Raising a lower bound a few operators at a time: 3 electrons in 3 orbitals of the radical cation of hydrazoic acid with its N2–N1–H angle at 180°

HN₃⁺, the radical cation of hydrazoic acid (SMILES N=[N+]=[N-], with its heavy atoms numbered from the left), with its N2–N1–H angle set to 180°. Bond lengths in Å: N2–N3 1.13. We keep 3 electrons in 3 localized ROHF/cc-pVDZ orbitals of the doublet, and freeze the other 18. Filled in the mean field: 1 = π(N2–N3). Half filled: 2 = p(N1) − p(N3). Empty: 3 = π*(N2–N3).

Let a_p and b_p remove an up and a down electron from orbital p, and E_pq = a_p†a_q + b_p†b_q. Then H = Σ h_pq E_pq + ½ Σ (pq|rs) (E_pq E_rs − δ_qr E_ps) is defined by these rounded integrals, with h_pq = h_qp and (pq|rs) = (qp|rs) = (rs|pq). Any others are set to zero. That can drop small repulsion integrals, apart from their mean field, which we add to h. With that and the rounding, this H is only a model of the active space. Energies are in millihartree.
h11 = −1934, h22 = −1532, h33 = −1302, h12 = −42, h13 = −134, h23 = −10
(11|11) = 565, (11|22) = 406, (11|33) = 522, (22|22) = 543, (22|33) = 399, (33|33) = 563
(12|12) = 85, (13|13) = 127, (23|23) = 104
(11|12) = −37, (11|13) = 94, (11|23) = 14, (22|12) = 79, (22|13) = −2, (22|23) = −87, (33|12) = −67, (33|13) = 10, (33|23) = 67
(12|13) = 19, (12|23) = −84, (13|23) = −47

E₀ is the lowest energy of this finite-basis H for N↑ = 2 up and N↓ = 1 down electrons. Write u_p = a_p†a_p and d_p = b_p†b_p for the occupations. ⟨H⟩ is linear in the moments, the expectation values of normal-ordered products, which make up the reduced density matrices (RDMs). As H is real, we can take the state to be real, so that a product and its adjoint have the same moment. Minimizing ⟨H⟩ over all values of the moments that meet a chosen set of necessary conditions is a semidefinite program, and gives a lower bound (the variational 2-RDM method, or bootstrap).

The N-representability conditions that we impose are:
- Sum rules: ⟨(N↑ − 2)X⟩ = ⟨(N↓ − 1)X⟩ = 0, where X is 1, a_p†a_q or b_p†b_q.
- Products of occupations have the moments of some probability distribution over determinants. Any other moment has the box bounds ±0.5.
- The square O†O has ⟨O†O⟩ ≥ 0 for every real combination O of the operators in a chosen basis, so that their moment matrix ⟨A†B⟩ is positive semidefinite. It has a block for each way of changing N↑ and N↓: a†a (with b†b and 1), a†b, b†a, aa, ba, bb, a†a†, a†b†, b†b†, a, b, a† and b†. Complete blocks give the P (pair), Q (hole pair) and G (particle–hole) conditions.

This H is small enough to diagonalize, so we do that first. To make a trial state, we take the main kets of the exact lowest state, and optimize and round their amplitudes. This trial state, which we don't normalize, gives an upper bound. In its kets, pq creates the singlet pair a_p†b_q† + a_q†b_p†, pp creates a_p†b_p†, and a lone p creates a_p†.
ψ = 100|11 2⟩ + 16|12 3⟩ − 12|33 2⟩ + 9|11 3⟩ + 6|13 2⟩ − 5|22 1⟩ − 4|33 1⟩ + |22 3⟩
Its energy is U ≈ −4145.903, and its correlation energy, counted from its first ket, is 38. The orbitals hold 1.93, 0.99 and 0.07 electrons, each rounded separately. By the gap we mean U minus the lower bound, and by a gain or loss a rise or fall of the lower bound. We also solve with complete blocks beforehand, and use that bound and E₀ to judge our progress and decide when to stop.

We start with these operators in the basis:
Complete blocks: a†a†
The bound is then −6398.

At each step we look for single operators or small groups that would rule out the current minimizer, and shortlist them, mainly by cheap estimates that use ψ. We try each candidate by solving again, and keep the one that raises the bound most per operator. Those that we show or work through are picked afterwards: the winner, and a sample that favours large gains and violations. Choices are made before rounding, and ties or very near ties are broken arbitrarily. Gains, losses and computed bounds follow from the rounded gaps, so a very small gain or loss shows as zero. Moments, matrix entries, weights and other diagnostics are each rounded from unrounded values, so they can disagree in the last digits, or show as zero when small. Numbers are computed in floating point unless they are called proved. Proved bounds are rounded outwards, and the windows between them come from the printed numbers, as do percentages. By the minimizer we mean the optimal moments, taken near their analytic centre if they aren't unique.

The dual solution is a certificate: it writes ⟨H⟩ as the bound plus nonnegative terms, such as weighted squares. A term's slack is its value in ψ, so the slacks add up to the gap and show where the bound, or ψ, falls short. In a tight certificate, an operator's square can therefore have a large weight only if the operator nearly annihilates ψ. A certificate's split into squares isn't unique, so squares that we quote in different places can come from different splits.

Step 1. The gap is 2252. We try 22 candidates, and show 11.
(a) The minimizer has ⟨a1†a3⟩ = 0.5 (−0.10 in ψ; coefficient −268 in ⟨H⟩, counting every term with this moment), ⟨d1a1†a3⟩ = −0.5 (−0.09 in ψ; coefficient 188 in ⟨H⟩), ⟨a1†b2†b1a3⟩ = −0.5 (0.00 in ψ; coefficient 38 in ⟨H⟩), ⟨u1⟩ = 1, ⟨u3⟩ = 0, ⟨u1d1⟩ = 1, ⟨u3d1⟩ = 0, ⟨u3d2⟩ = 0 and ⟨u3b1†b2⟩ = 0.5. For O = b1†a1 − b1†a3 − 0.7 b2†a3,
⟨O†O⟩ = [⟨u1⟩ − ⟨u1d1⟩] + [⟨u3⟩ − ⟨u3d1⟩] + 0.49[⟨u3⟩ − ⟨u3d2⟩] − 2[⟨a1†a3⟩ − ⟨d1a1†a3⟩] + 1.4⟨a1†b2†b1a3⟩ − 1.4⟨u3b1†b2⟩ = 0.00 + 0.00 + 0.00 − 2.00 − 0.70 − 0.70 = −3.40, against 0.07 in ψ.
Adding b1†a1, b1†a3 and b2†a3 would constrain ⟨u3b1†b2⟩, ⟨d1a1†a3⟩, ⟨a1†b2†b1a3⟩ and ⟨a1†a3⟩, whose box-bound terms have slack 85 + 55 + 19 + 15 = 174. They gain 191.
(b) The minimizer has ⟨d2a1†a2⟩ = −0.5 (0.00 in ψ; coefficient 158 in ⟨H⟩) and ⟨a1†a2⟩ = 0.5 (0.01 in ψ; coefficient −84 in ⟨H⟩). For A = a2†b2†, B = a1†b2†, C = a2†b1† and D = a2†b3†,
⟨A†A⟩ = 1 − ⟨u2⟩ − ⟨d2⟩ + ⟨u2d2⟩ = 0
⟨A†B⟩ = −⟨a1†a2⟩ + ⟨d2a1†a2⟩ = −1, ⟨B†B⟩ = 1 − ⟨u1⟩ − ⟨d2⟩ + ⟨u1d2⟩ = 0
⟨A†C⟩ = −⟨b1†b2⟩ + ⟨u2b1†b2⟩ = −0.75, ⟨B†C⟩ = ⟨a1†b2†b1a2⟩ = −0.5, ⟨C†C⟩ = 1 − ⟨u2⟩ − ⟨d1⟩ + ⟨u2d1⟩ = 0
⟨A†D⟩ = −⟨b2†b3⟩ + ⟨u2b2†b3⟩ = 0.75, ⟨B†D⟩ = ⟨a1†b2†b3a2⟩ = 0.5, ⟨C†D⟩ = −⟨b1†b3⟩ + ⟨u2b1†b3⟩ = 0.25, ⟨D†D⟩ = 1 − ⟨u2⟩ − ⟨d3⟩ + ⟨u2d3⟩ = 0
So O = A + 0.9B + 0.7C − 0.7D has ⟨O†O⟩ = −5.4, against 0.02 in ψ.
Adding a1†b2†, a2†b1†, a2†b2† and a2†b3† would constrain ⟨u2b2†b3⟩, ⟨a1†b2†b1a2⟩, ⟨d2a1†a2⟩, ⟨a1†b2†b3a2⟩ and 3 more, whose box-bound terms have slack 91 + 88 + 81 + 81 + 154 = 495. They gain 648.
Gains from other candidates: a1†b1, a1†b3, a2†b1 and a2†b2 → 572; b1†a1 and b1†a3 → 84; b1†a1, b1†a3, b2†a1 and b2†a2 → 321; b3a1, b3a2, b1a3 and b2a3 → 542; b3a1 and b1a3 → 127; b3a2, b1a3 and b2a3 → 239; a1†b1† and a3†b1† → 84; a1†b2†, a2†b1† and a2†b2† → 457; a1†b2†, a2†b2† and a2†b3† → 362.
We keep a1†b2†, a2†b1†, a2†b2† and a2†b3†.

Step 2. The gap is 1604. We try 22 candidates, and show 7.
Slack in each block or other part of the certificate, leaving out any that rounds to zero: box bounds 1566, determinants 24, a†b† 14.
(a) The minimizer has ⟨a1†a2⟩ = −0.5 (0.01 in ψ; coefficient −84 in ⟨H⟩) and ⟨d3a1†a2⟩ = 0.5 (0.00 in ψ; coefficient −134 in ⟨H⟩). For A = a1†b3†, B = a2†b3†, C = a3†b1† and D = a3†b2†,
⟨A†A⟩ = 1 − ⟨u1⟩ − ⟨d3⟩ + ⟨u1d3⟩ = 0
⟨A†B⟩ = −⟨a1†a2⟩ + ⟨d3a1†a2⟩ = 1, ⟨B†B⟩ = 1 − ⟨u2⟩ − ⟨d3⟩ + ⟨u2d3⟩ = 0
⟨A†C⟩ = ⟨a1†b3†b1a3⟩ = −0.5, ⟨B†C⟩ = ⟨a2†b3†b1a3⟩ = 0.5, ⟨C†C⟩ = 1 − ⟨u3⟩ − ⟨d1⟩ + ⟨u3d1⟩ = 0
⟨A†D⟩ = ⟨a1†b3†b2a3⟩ = 0.5, ⟨B†D⟩ = ⟨a2†b3†b2a3⟩ = −0.5, ⟨C†D⟩ = −⟨b1†b2⟩ + ⟨u3b1†b2⟩ = 0.30, ⟨D†D⟩ = 1 − ⟨u3⟩ − ⟨d2⟩ + ⟨u3d2⟩ = 1
So O = A − B + 0.7C − 0.5D has ⟨O†O⟩ = −4.4, against 0.33 in ψ.
Adding a1†b3†, a3†b1† and a3†b2† would constrain ⟨a1†b3†b1a3⟩, ⟨a2†b3†b2a3⟩, ⟨d2a2†a3⟩, ⟨a1†b3†b2a2⟩ and 13 more, whose box-bound terms have slack 126 + 106 + 100 + 84 + 432 = 848. They gain 601, and separately they gain 137, 150 and 142.
(b) The minimizer has ⟨a1†a2⟩ = −0.5 (0.01 in ψ; coefficient −84 in ⟨H⟩), ⟨d3a1†a2⟩ = 0.5 (0.00 in ψ; coefficient −134 in ⟨H⟩), ⟨u1⟩ = 1, ⟨u2⟩ = 1, ⟨d3⟩ = 0, ⟨u1d3⟩ = 0 and ⟨u2d3⟩ = 0. For O = a1†b3† − a2†b3†,
⟨O†O⟩ = [1 − ⟨u1⟩ − ⟨d3⟩ + ⟨u1d3⟩] + [1 − ⟨u2⟩ − ⟨d3⟩ + ⟨u2d3⟩] − 2[⟨d3a1†a2⟩ − ⟨a1†a2⟩] = 0.00 + 0.00 − 2.00 = −2.00, against 0.06 in ψ.
Adding a1†b3† would constrain ⟨a1†b3†b2a2⟩, ⟨u1b2†b3⟩, ⟨a1†b3†b1a2⟩, ⟨d3a1†a2⟩ and 2 more, whose box-bound terms have slack 84 + 52 + 19 + 15 + 18 = 188. It gains 137.
Gains from other candidates: a1†a3, a2†a3, b1†b3 and b2†b3 → 342; a1†a3 and b1†b3 → 127; b1†a1, b1†a3 and b3†a3 → 295; a1†b3†, a3†b1†, a3†b2† and a3†b3† → 880; a3†b2† → 142.
We keep a1†b3†, a3†b1†, a3†b2† and a3†b3†. The new certificate has a3†b2† in the square of a2†b3† − 0.81 a2†b1† − 0.77 a1†b2† + 0.7 a3†b2† + …, with weight 150, and its cross terms with a3†b2† supply all of the coefficient −168 of ⟨a2†b1†b2a3⟩ in ⟨H⟩.

Step 3. The gap is 724. We try 22 candidates, and show 9.
Slack by part: box bounds 572, determinants 15, a†b† 137.
(a) The minimizer has ⟨a1†a3⟩ = 0.5 (−0.10 in ψ; coefficient −268 in ⟨H⟩), ⟨d1a1†a3⟩ = −0.5 (−0.09 in ψ; coefficient 188 in ⟨H⟩), ⟨u1⟩ = 0.99, ⟨u3⟩ = 0.17, ⟨u1d1⟩ = 0.99 and ⟨u3d1⟩ = 0.17. For O = b1†a1 − b1†a3,
⟨O†O⟩ = [⟨u1⟩ − ⟨u1d1⟩] + [⟨u3⟩ − ⟨u3d1⟩] − 2[⟨a1†a3⟩ − ⟨d1a1†a3⟩] = 0.00 + 0.00 − 2.00 = −2.00, against 0.08 in ψ.
Adding b1†a1 and b1†a3 would constrain ⟨a1†a3⟩ and ⟨d1a1†a3⟩, whose box-bound terms have slack 69 + 4 = 73. They gain 123.
(b) The minimizer has ⟨d1⟩ = 1.00. For O = a1†b1† + a3†b1†,
⟨O†O⟩ = [1 − ⟨u1⟩ − ⟨d1⟩ + ⟨u1d1⟩] + [1 − ⟨u3⟩ − ⟨d1⟩ + ⟨u3d1⟩] + 2[⟨d1a1†a3⟩ − ⟨a1†a3⟩] = 0.00 + 0.00 − 2.00 = −2.00, against 0.03 in ψ.
Adding a1†b1† would constrain ⟨a1†b1†b3a3⟩, ⟨b1†b3⟩, ⟨a1†b1†b2a2⟩, ⟨a1†a3⟩ and 5 more, whose box-bound terms have slack 98 + 93 + 85 + 69 + 75 = 420. It gains 514.
(c) The minimizer has ⟨a1†b1†b2a2⟩ = −0.5 (0.00 in ψ; coefficient 170 in ⟨H⟩), ⟨d2⟩ = 0.00, ⟨u1u2⟩ = 0.83 and ⟨d1d2⟩ = 0. For O = b1†b2 + 0.9 a2†a1,
⟨O†O⟩ = [⟨d2⟩ − ⟨d1d2⟩] + 0.81[⟨u1⟩ − ⟨u1u2⟩] + 1.8⟨a1†b1†b2a2⟩ = 0.00 + 0.13 − 0.90 = −0.77, against 0.055 in ψ.
Adding a2†a1 and b1†b2 would constrain ⟨a1†b1†b2a2⟩, whose box-bound term has slack 85. They gain 79.
Gains from other candidates: a1†a3 and b3†b1 → 84; a3†a1 and b1†b3 → 102; b3†b1 and d3 → 94; a1†b2 and a2†b1 → 83; b1†a1, b1†a2 and b1†a3 → 135; b1†b2† and b2†b3† → 94.
We keep a1†b1†, which puts a pair into π(N2–N3). To see why a1†b1† and a3†b3† go together, note that a1†b1†|33 2⟩ = a3†b3†|11 2⟩. These kets have amplitudes −12 and 100 in ψ, so they cancel in a1†b1† + 0.12 a3†b3†. Its square averages to 0.00013 in ψ, against 0.014 for a1†b1† alone. The new certificate has a1†b1† in the square of a1†b1† + 0.14 a3†b3† + 0.14 a1†b3† + 0.1 a2†b2† + …, with weight 881, and its cross terms with a1†b1† supply all of the coefficient 254 of ⟨a1†b1†b3a3⟩ in ⟨H⟩.

If a square averages to −v at the minimizer, forcing it up to zero should raise the bound by about kv²/2, where k is its stiffness. A new operator often gains more than that, since it allows other squares too. One extra solve gives the stiffness of every square: 1/k = gᵀ(∇²Φ)⁻¹g, where g is the gradient of that average with respect to the independent moments, and Φ = −μ Σ log det is the interior-point solver's barrier, summed over the blocks and scalar inequalities, at the central path's point with μ = gap/200. These estimates can be a poor guide, so we leave them out at steps where box bounds account for much of the gap.

Step 4. The gap is 209.9. We try 22 candidates, and show 9.
Slack by part: box bounds 28, determinants 3, a†b† 179.
(a) The minimizer has ⟨u2b2†b3⟩ = 0.5 (0.00 in ψ; coefficient −174 in ⟨H⟩), ⟨u2d2⟩ = 0.03 and ⟨u2d3⟩ = 0. For O = b2a2 − b3a2,
⟨O†O⟩ = ⟨u2d2⟩ + ⟨u2d3⟩ − 2⟨u2b2†b3⟩ = 0.03 + 0.00 − 1.00 = −0.97, against 0.01 in ψ.
Adding b2a2 and b3a2 would give the enlarged matrix the lowest eigenvalue −0.48, whose eigenvector's square has stiffness 1700, which suggests a gain of 196. They gain 37.7.
(b) The minimizer has ⟨b2†b3⟩ = 0.41 (0.01 in ψ; coefficient −20 in ⟨H⟩), ⟨d2a2†a3⟩ = 0.25 (0.01 in ψ; coefficient −174 in ⟨H⟩), ⟨d2⟩ = 0.06, ⟨d3⟩ = 0, ⟨u3d2⟩ = 0.03, ⟨u3d3⟩ = 0, ⟨u3b2†b3⟩ = −0.07 and ⟨a2†b3†b2a3⟩ = −0.14. For O = a3†b2 − a3†b3 + 0.6 a2†b2,
⟨O†O⟩ = [⟨d2⟩ − ⟨u3d2⟩] + [⟨d3⟩ − ⟨u3d3⟩] + 0.36[⟨d2⟩ − ⟨u2d2⟩] − 2[⟨b2†b3⟩ − ⟨u3b2†b3⟩] − 1.2⟨d2a2†a3⟩ + 1.2⟨a2†b3†b2a3⟩ = 0.03 + 0.00 + 0.01 − 0.96 − 0.30 − 0.17 = −1.39, against 0.01 in ψ.
Adding a2†b2, a3†b2 and a3†b3 would give eigenvalue −0.59 and stiffness 2400, so we expect 418, except that a gain can't exceed the gap. They gain 138.6.
(c) The minimizer has ⟨d2d3⟩ = 0. For O = d3 − 0.9 b3†b2,
⟨O†O⟩ = ⟨d3⟩ + 0.81[⟨d2⟩ − ⟨d2d3⟩] − 1.8⟨b2†b3⟩ = 0.00 + 0.05 − 0.74 = −0.69, against 0.022 in ψ.
Adding b3†b2 and d3 would give eigenvalue −0.39 and stiffness 650, so we expect 49. They gain 22.3.
Gains from other candidates: a2†a3 and b3†b2 → 49.4; a2†b3 and a3†b3 → 27.3; a3†b2 and a3†b3 → 36.9; b2a2, b3a2 and b2a3 → 127.4; b2a2 and b3a3 → 82.1; b2 and b3 → 22.3.
We keep a2†b2, a3†b2 and a3†b3. The new certificate has a2†b2 in the square of a2†b2 + 0.85 a3†b2 − 0.49 a3†b3, with weight 227.

Step 5. The gap is 71.3. We try 22 candidates, and show 9.
Terms with most slack, taking at most one from each block: the square of a2†b2† + 0.58 a3†b3† − 0.42 a1†b2† + 0.32 a1†b1† + … with weight 195 has 53.
(a) The minimizer has ⟨a1†b3†b2a3⟩ = 0.13 (0.00 in ψ; coefficient −94 in ⟨H⟩), ⟨u1d2⟩ = 0.16 (0.03 in ψ), ⟨d2⟩ = 0.17, ⟨d3⟩ = 0.00 and ⟨u3d3⟩ = 0. For O = a1†b2 + a3†b3,
⟨O†O⟩ = [⟨d2⟩ − ⟨u1d2⟩] + [⟨d3⟩ − ⟨u3d3⟩] − 2⟨a1†b3†b2a3⟩ = 0.01 + 0.00 − 0.26 = −0.25, against 0.005 in ψ.
Adding a1†b2 would give eigenvalue −0.13 and stiffness 880, so we expect 7.4. It gains 6.3.
(b) The minimizer has ⟨a2†b2†b3a3⟩ = −0.28 (0.00 in ψ; coefficient 208 in ⟨H⟩), ⟨u2d3⟩ = 0.00 and ⟨u3d2⟩ = 0.08. For O = a2†b3 − 0.9 a3†b2,
⟨O†O⟩ = [⟨d3⟩ − ⟨u2d3⟩] + 0.81[⟨d2⟩ − ⟨u3d2⟩] + 1.8⟨a2†b2†b3a3⟩ = 0.00 + 0.07 − 0.50 = −0.43, against 0.007 in ψ.
Adding a2†b3 would give eigenvalue −0.25 and stiffness 1500, so we expect 47. It gains 38.7.
Gains from other candidates: a2†a3 and b3†b2 → 5.2; a1†b3 → 8.5; a3†b1 → 13.8; b2a2, b1a3 and b3a3 → 43.7; b2a2 and b3a3 → 35.2; b1†b2†, b1†b3† and b2†b3† → 14.7; b1, b2 and b3 → 14.7.
We keep a2†b3, which moves an electron from π*(N2–N3) to p(N1) − p(N3) and flips its spin. Since a2†b3 takes an electron from the nearly empty π*(N2–N3), it nearly annihilates ψ, and its square averages to only 0.0015 there. The new certificate has a2†b3 in the square of a2†b3 − 0.4 a3†b2 − 0.31 a3†b3 − 0.04 a2†b2, with weight 297.

Step 6. The gap is 32.6. We try 22 candidates, and show 8.
Slack by part: determinants 4.3, a†b 4.4, a†b† 23.9.
add | lowest eigenvector of the enlarged matrix | eigenvalue −v | eigenvector's square in ψ | k | kv²/2 | gain
a1†a3, b2†b1, b2†b3 | 0.8 b2†b3 − 0.6 a1†a3 − 0.2 b2†b1 | −0.16 | 0.031 | 1000 | 13 | 12.5
a1†b2 | 0.7 a3†b3 + 0.7 a1†b2 − 0.3 a3†b2 + … | −0.15 | 0.001 | 1100 | 12 | 13.1
a1†b3 | 0.7 a1†b3 + 0.6 a3†b2 + 0.2 a3†b3 + 0.1 a2†b2 + … | −0.11 | 0.012 | 770 | 4.7 | 6.5
a1†b3, a3†b1 | 0.7 a1†b3 + 0.5 a3†b2 + 0.4 a3†b3 − 0.3 a3†b1 + … | −0.17 | 0.009 | 900 | 13 | 29.1
a3†b1 | 0.7 a3†b3 − 0.4 a2†b3 − 0.4 a2†b2 − 0.3 a3†b1 + … | −0.064 | 0.015 | 2400 | 4.9 | 9.6
b3a1, b1a3 | 0.7 b3a1 + 0.7 b1a3 | −0.031 | 0.0046 | 9200 | 4.4 | 4.0
b3a1, b2a3, b3a3 | 0.7 b3a1 − 0.6 b2a3 − 0.3 b3a3 | −0.14 | 0.020 | 1100 | 11 | 9.5
b1†b2†, b1†b3†, b2†b3† | 0.9 b1†b2† − 0.4 b1†b3† − 0.3 b2†b3† | −0.072 | 0.043 | 2000 | 5.2 | 8.8
We keep a1†b3 and a3†b1. Note that a1†b3|33 2⟩ = −a3†b1|11 2⟩. These kets have amplitudes −12 and 100 in ψ, so they cancel in a1†b3 − 0.12 a3†b1. Its square averages to 0 in ψ, against 0.014 for a1†b3 alone. The new certificate has a3†b1 in the square of a1†b3 + 0.43 a3†b3 − 0.38 a2†b3 − 0.22 a3†b1 + …, with weight 360, and its cross terms with a3†b1 supply 155 of the coefficient 254 of ⟨a1†b1†b3a3⟩ in ⟨H⟩.

Step 7. The gap is 3.46. We try 12 candidates, and show 8.
Slack by part: a†b 0.04, a†b† 3.42.
(a) The minimizer has ⟨a1†b3†b2a3⟩ = 0.08 (0.00 in ψ; coefficient −94 in ⟨H⟩), ⟨d2⟩ = 0.03, ⟨d3⟩ = 0.02, ⟨u1d2⟩ = 0.03 and ⟨u3d3⟩ = 0.02. For O = a1†b2 + a3†b3,
⟨O†O⟩ = [⟨d2⟩ − ⟨u1d2⟩] + [⟨d3⟩ − ⟨u3d3⟩] − 2⟨a1†b3†b2a3⟩ = 0.000 + 0.000 − 0.160 = −0.160, against 0.005 in ψ.
Adding a1†b2 would give eigenvalue −0.077 and stiffness 1100, so we expect 3.3. It gains 3.33.
(b) The minimizer has ⟨a1†b3†b1a2⟩ = 0.016 (0.004 in ψ; coefficient 38 in ⟨H⟩), ⟨d1⟩ = 0.951, ⟨d3⟩ = 0.018, ⟨u1d1⟩ = 0.937 and ⟨u2d3⟩ = 0.017. For O = a2†b3 + 0.7 a1†b1,
⟨O†O⟩ = [⟨d3⟩ − ⟨u2d3⟩] + 0.49[⟨d1⟩ − ⟨u1d1⟩] − 1.4⟨a1†b3†b1a2⟩ = 0.0010 + 0.0069 − 0.0224 = −0.0145, against 0.0008 in ψ.
Adding a1†b1 would give eigenvalue −0.012 and stiffness 42000, so we expect 3.0. It gains 3.31.
(c) The minimizer has ⟨a1†b3†b2a3⟩ = 0.075 (0.00 in ψ; coefficient −94 in ⟨H⟩), ⟨u1d3⟩ = 0.00 and ⟨u3d2⟩ = 0.03. For O = b3a1 − 0.9 b2a3,
⟨O†O⟩ = ⟨u1d3⟩ + 0.81⟨u3d2⟩ − 1.8⟨a1†b3†b2a3⟩ = 0.000 + 0.024 − 0.135 = −0.111, against 0.025 in ψ.
Adding b3a1 and b2a3 would give eigenvalue −0.061 and stiffness 1100, so we expect 2.0. They gain 2.26.
Gains from other candidates: u1, a1†a3 and b2†b3 → 2.02; a1†a3 and b2†b3 → 1.60; a1†a3, b2†b3 and b3†b1 → 2.09; a2†b1 → 0.32; b1a3 and b3a3 → 0.03.
We keep a1†b2, which moves an electron from p(N1) − p(N3) to π(N2–N3) and flips its spin. Since a1†b2 puts an electron into the nearly full π(N2–N3), it nearly annihilates ψ, and its square averages to only 0.0001 there. The new certificate has a1†b2 in the square of a2†b3 − 0.93 a1†b2 − 0.72 a3†b2 − 0.14 a3†b3 + …, with weight 212, and its cross terms with a1†b2 supply −54 of the coefficient −94 of ⟨a1†b3†b2a3⟩ in ⟨H⟩.

With 16 operators added, the bound is −4146.037 and the gap is 0.134. We stop here, because little is left to gain in this way.

To judge what completing one block would gain, we can add up kv²/2 over the negative eigenvectors that it would have at the last minimizer:
block | lowest eigenvalue | Σ kv²/2 | gain
a†a | −0.0031 | 0.31 | 0.110
a†b | −0.0031 | 0.23 | 0.110
b†a | 0.0011 | 0 | 0.000
aa | 0.011 | 0 | 0.000
ba | −0.0025 | 0.11 | 0.110
bb | 0 | 0 | 0.000
b†b† | 0.011 | 0 | 0.000
Completing every block, which gives all of P, Q and G, would leave a gap of 0.024. Adding the T1 and T2 conditions as well, ⟨O†O + OO†⟩ ≥ 0 for every cubic O, would leave 0.024.

To see which of the first 6 choices still matter, we take each out of the final basis in turn:
operators | gain when added | loss if removed now
a1†b2†, a2†b1†, a2†b2†, a2†b3† | 648 | 662
a1†b3†, a3†b1†, a3†b2†, a3†b3† | 880 | 463
a1†b1† | 514 | 255.1
a2†b2, a3†b2, a3†b3 | 138.6 | 202.2
a2†b3 | 38.7 | 35.7
a1†b3, a3†b1 | 29.1 | 19.38

For a proof in whole numbers, we take the conditions that we chose, and leave out operators or split blocks wherever that loses little. We then search for whole numbers near their sum-of-squares certificate for 20⟨H⟩, by lattice reduction and simulated annealing. Each Gram matrix Z below is given by its lower triangle. It is positive semidefinite, since in Gaussian elimination every pivot is positive, and so Σ Z_AB ⟨A†B⟩ ≥ 0.

a1†b3: 16547
a3†b3: 1838 9777
a2†b3: −1387 826 6173
a3†b2: 740 −1569 −1739 5834
a1†b2: 745 589 −2002 2392 5293
a2†b2: 561 −2129 1171 3588 243 3438
a3†b1: −2118 −1056 661 207 −357 490 420
Pivots: 16547, 9573, 5956, 5134, 3832, 41, 0.02

a1†b3†: 9098
a2†b2†: −3682 8307
a2†b1†: 380 2920 7271
a1†b1†: 2520 1700 702 5872
a1†b2†: 1345 3265 1700 600 2921
a3†b1†: 2540 −1680 −1717 −735 380 2399
a2†b3†: −1285 −249 600 380 −1119 −940 851
a3†b2†: −351 −149 −1190 23 −263 207 −49 220
a3†b3†: −577 341 −279 422 −200 −216 169 91 121
Pivots: 9098, 6817, 5869, 4021, 172, 740, 0.70, 0.02, 0.02

Sum rules: (N↑ − 2)(−800 a1†a2 + 3280 a1†a3 − 200 a2†a3 − 2680 b1†b2 − 1280 b1†b3 − 640 b2†b3) + (N↓ − 1)(−2884 a1†a2 + 5230 a1†a3 + 3994 a2†a3 − 800 b1†b2 + 3280 b1†b3 − 200 b2†b3)
Subtract the averages of all these from 20⟨H⟩. For example, these coefficients of 20⟨H⟩ split as follows:
⟨a1†a3⟩: −5360 = 3150 (a†b†) − 8510 (sum rules)
⟨b1†b3⟩: −5360 = −2112 (a†b) − 5808 (a†b†) + 2560 (sum rules)
⟨u2a1†a3⟩: 3280 = 3280 (sum rules)
⟨d1a1†a3⟩: 3760 = −1470 (a†b†) + 5230 (sum rules)
⟨a1†b1†b3a3⟩: 5080 = 4236 (a†b) + 844 (a†b†)
⟨a2†b1†b2a3⟩: −3360 = −980 (a†b) − 2380 (a†b†)
The part of the remainder that has only occupations is −37060 − 20789⟨u1⟩ − 14211⟨u2⟩ − 23300⟨u3⟩ − 23558⟨d1⟩ − 33757⟨d2⟩ − 48467⟨d3⟩ + 6420⟨u1u2⟩ + 7900⟨u1u3⟩ + 5428⟨u1d1⟩ + 10492⟨u1d2⟩ + 17889⟨u1d3⟩ + 5900⟨u2u3⟩ + 849⟨u2d1⟩ + 5991⟨u2d2⟩ + 13302⟨u2d3⟩ + 8461⟨u3d1⟩ + 13594⟨u3d2⟩ + 20916⟨u3d3⟩ + 6420⟨d1d2⟩ + 7900⟨d1d3⟩ + 5900⟨d2d3⟩.
Its lowest values on determinants are −82921 on u1u2d1, −82920 on u1u3d2, −82920 on u2u3d3, −82919 on u2u3d1, −82918 on u1u3d1 and −82916 on u1u2d3.
Every other moment cancels.
So E₀ ≥ −82921/20. The computed bound was −4146.037, so this shorter proof gives up 0.013.

With the trial state, we have proved −4146.050 ≤ E₀ ≤ −4145.902, a window of 0.148, or 0.39% of ψ's correlation energy. Our earlier diagonalization gave E₀ ≈ −4145.927, so the lower bound is off by 0.123 and the upper by 0.025.